Driven Jaynes–Cummings model with a Kerr term: fifth level of a sector

A doublet (σz = ±1, σ₊ = σ₋† = |↑⟩⟨↓|) couples to an untruncated oscillator a. In units of a's quantum,
H = a†a + 1.5σz + 0.5a†²a² + 0.6(aσ₊ + a†σ₋) + 1.5(σ₊ + σ₋).
Enclose the fifth-lowest eigenvalue E among the states that H connects to |0,↓⟩ (no quanta).

Bounds are rounded outwards (lower ones down, upper ones up). Gaps come from the printed numbers.

aσ₊ annihilates |0,↓⟩, and σ₊ and a†σ₋ alternately generate |0,↓⟩, |0,↑⟩, |1,↓⟩, |1,↑⟩, |2,↓⟩, …. In this chain d(n) = ⟨n|H|n⟩ and β(n) = ⟨n−1|H|n⟩², counting sites from 0.
|j,↓⟩: d(2j) = 0.5j² + 0.5j − 1.5, β(2j) = 0.36j.
|j,↑⟩: d(2j+1) = 0.5j² + 0.5j + 1.5, β(2j+1) = 2.25.
Thus d = −1.5, 1.5, −0.5, 2.5, 1.5, 4.5, 4.5, 7.5, … and β = 0, 2.25, 0.36, 2.25, 0.72, 2.25, 1.08, 2.25, ….

For any weight q > 0, a link can lower the energy by at most qψ(n)² + (β/q)ψ(n−1)², by a completed square. So H ≥ diag R, with R(n) = d(n) − q(n) − β(n+1)/q(n+1) and q(0) = 0. For the tail, q(2j) = j and q(2j+1) = 3 give
R(2j) = 0.5j² + 0.5j − 1.5 − j − 0.75 = 0.5j² − 0.5j − 2.25,
R(2j+1) = 0.5j² + 0.5j + 1.5 − 3 − 0.36 = 0.5j² + 0.5j − 1.86.
Beyond site 9, R(n) ≥ R(10) = 7.75 ≥ x = 3.158, so there the pivots of H − x, eliminated inwards by p(n) = d(n) − x − β(n+1)/p(n+1), are at least q(n). From q(10) = 5, rounding down:
p(9): 8.342 − 1.8/5 → 7.982
p(8): 5.342 − 2.25/7.982 → 5.06
p(7): 4.342 − 1.44/5.06 → 4.057
p(6): 1.342 − 2.25/4.057 → 0.787
p(5): 1.342 − 1.08/0.787 → −0.031
p(4): −1.658 + 2.25/0.031 → 70.922
p(3): −0.658 − 0.72/70.922 → −0.669
p(2): −3.658 + 2.25/0.669 → −0.295
p(1): −1.658 + 0.36/0.295 → −0.438
p(0): −4.658 + 2.25/0.438 → 0.478
With four negative pivots, Sylvester's law of inertia allows at most four levels below x, so E ≥ 3.158.

Cutting the chain after site 9 can only raise each level (Ritz). At x = 3.16, rounding up:
p(9): 8.34 → 8.34
p(8): 5.34 − 2.25/8.34 → 5.071
p(7): 4.34 − 1.44/5.071 → 4.057
p(6): 1.34 − 2.25/4.057 → 0.786
p(5): 1.34 − 1.08/0.786 → −0.034
p(4): −1.66 + 2.25/0.034 → 64.517
p(3): −0.66 − 0.72/64.517 → −0.671
p(2): −3.66 + 2.25/0.671 → −0.306
p(1): −1.66 + 0.36/0.306 → −0.483
p(0): −4.66 + 2.25/0.483 → −0.001
Five are negative, so E < 3.16.

Likewise, with more digits and enough sites to converge, for levels 1 to 6:
level | uncoupled | lower | upper
1 | −1.5 | −2.1696 | −2.1695
2 | −0.5 | −1.1999 | −1.1998
3 | 1.5 | 0.6581 | 0.6582
4 | 1.5 | 2.1733 | 2.1734
5 | 2.5 | 3.1596 | 3.1597
6 | 4.5 | 3.6022 | 3.6023
Levels 5 and 6 stay at least 0.442 apart.

Levels 4 to 6 have the mean spacing D ≈ 0.714. Each row is a separate certificate, whose pivots keep more digits than the worked ones.
last site kept | lower (pivots) | upper (chain cut there) | gap/D | time
4 | 0.75 (tail) | 3.47 | 3.8 | 4 ms
5 | 0.75 (tail) | 3.33 | 3.6 | 3 ms
6 | 3.09 | 3.25 | 0.22 | 3 ms
8 | 3.1585 | 3.1602 | 0.0024 | 3 ms
9 | 3.159621 | 3.159646 | 3.5e-5 | 3 ms
11 | 3.1596339838 | 3.1596339893 | 7.7e-9 | 4 ms
(tail): set by the least R further out.

The uncertified eigenvector's largest weights are 44% on |1,↑⟩, 26% on |3,↓⟩ and 15% on |2,↑⟩, with ⟨a†a⟩ ≈ 1.72 and ⟨σz⟩ ≈ 0.295.